A two-dimensional exciton near a dielectric interface

At the distance d = 0.5 begins a medium with 1/9 times the permittivity, so v = 1/r + 0.8/√(r² + 1). In excitonic units the relative motion in the continuum plane has H = −½∇² + V, with V = −v. Enclose E, the lowest level with angular momentum m = 1.

Bounds are rounded outwards (lower ones down, upper ones up), and coefficients so as to lower each tangent and raise the parabola. Gaps and percentages come from the printed numbers.

On radial functions, with measure r dr, H = −½(d²/dr² + (1/r)d/dr) + 0.5/r² + V. Near 0, v ≈ 1/r + 0.8, and far out v ≈ 1.8/r − 0.4/r³. Since V ≥ −1.8/r, the Coulomb level with no nodes, n = 3/2, gives E ≥ −1.8²/(2·1.5²) = −18/25. V is convex in 1/r, so it lies above its tangent at r = 1.6, −0.12 − 1.488/r. Hence E ≥ −0.12 − 1.488²/(2·1.5²) ≥ −0.613. V is concave in r², so it lies below the parabola −1.025 + 0.0525r² that touches at r = 2.5. Its frequency is ω = √0.105, so E ≤ −1.025 + 2ω ≤ −0.376.

The positive function ψ = r (r + 0.78)^(0.3198) exp(−(323/300)r) has
  Hψ/ψ = V − 104329/180000 + 1/r + 0.959318/(r + 0.78) + 0.10876398/(r + 0.78)².
Interval arithmetic shows that this exceeds −0.584 everywhere, so by Barta's theorem E does too.
Some values, each from the unrounded v:
r | r·v | V | tangent | parabola | Hψ/ψ
0.06 | 1.05 | −17.5 | −24.9 | −1.02 | −0.0820
0.2 | 1.16 | −5.78 | −7.56 | −1.02 | −0.272
0.5 | 1.36 | −2.72 | −3.10 | −1.01 | −0.479
1 | 1.57 | −1.57 | −1.61 | −0.973 | −0.572
2 | 1.72 | −0.858 | −0.864 | −0.815 | −0.578
3 | 1.76 | −0.586 | −0.616 | −0.553 | −0.571
5 | 1.78 | −0.357 | −0.418 | 0.288 | −0.567
10 | 1.80 | −0.180 | −0.269 | 4.23 | −0.569

Temple's E ≥ ⟨H⟩ − variance/(ρ − ⟨H⟩) needs a floor ρ under all but one level of m = 1. The tangent at r = 3.7, with n = 5/2, gives −0.0143 − 1.72²/(2·2.5²) ≥ −0.251. That is used as ρ. The trial φ = r (1 + (8/15)r)exp(−1.2r) has Hφ = r (26/75 − 0.384r)exp(−1.2r) + (V + 1/r)φ, so ⟨H⟩ ≈ 0.4367 − 1.0075 = −0.5708, the first term being kinetic, with variance 1.37e-4. Subtracting 1.37e-4/0.320 gives E ≥ −0.5713.

Lehmann's and Ritz's bounds from r (1 + (α − 2/3)r)exp(−αr), with a geometric sequence of α chosen afresh in each row. The moments (uncertified) are Ritz's, and the variance is that of the mixture with the highest Temple bound. Gaps are relative to the binding at the best upper bound.
functions | first α | ratio | ⟨r⟩ | ⟨v⟩ | variance | lower | upper | gap/binding | seconds, given the α
1 | 1.2 | – | 2.08 | 1.01 | 1.4e-4 | −0.57124 | −0.57080 | 7.7e-4 | 0.009
2 | 1 | 1.3 | 2.07 | 1.02 | 4.2e-5 | −0.57103 | −0.57090 | 2.3e-4 | 0.01
3 | 1.2 | 1.5 | 2.06 | 1.02 | 3.3e-5 | −0.570938 | −0.570881 | 1.0e-4 | 0.01
5 | 0.9 | 1.3 | 2.07 | 1.02 | 3.9e-7 | −0.57091565 | −0.57091499 | 1.2e-6 | 0.02
8 | 0.9 | 1.3 | 2.07 | 1.02 | 8.8e-9 | −0.570915055 | −0.570915043 | 2.1e-8 | 0.02

So −0.570915055 ≤ E ≤ −0.570915043. Half of the variance comes from r < 1.0 with one function, and from r < 7.8 with 8. Relative to the binding energy, the earlier lower bounds fall short of the best upper one by 26% (Coulomb), 7.4% (tangent) and 2.3% (Barta).

Some low levels:
m, level | tangent | parabola | lower | upper
0, 1 | −2.78 | −1.094 | −2.71020 | −2.71019
1, 1 | −0.613 | −0.376 | −0.57092 | −0.57091
0, 2 | −0.613 | −0.1768 | −0.51200 | −0.51199
2, 1 | −0.251 | −0.1768 | −0.24564 | −0.24563
1, 2 | −0.251 | −0.1006 | −0.22764 | −0.22763
0, 3 | −0.251 | −0.0645 | −0.21116 | −0.21115
So 2p lies at least 0.0589 below 2s, with which 1/r makes it degenerate. The first two s levels' upper bounds give binding energies in the ratio 5.3, against 9 for 1/r.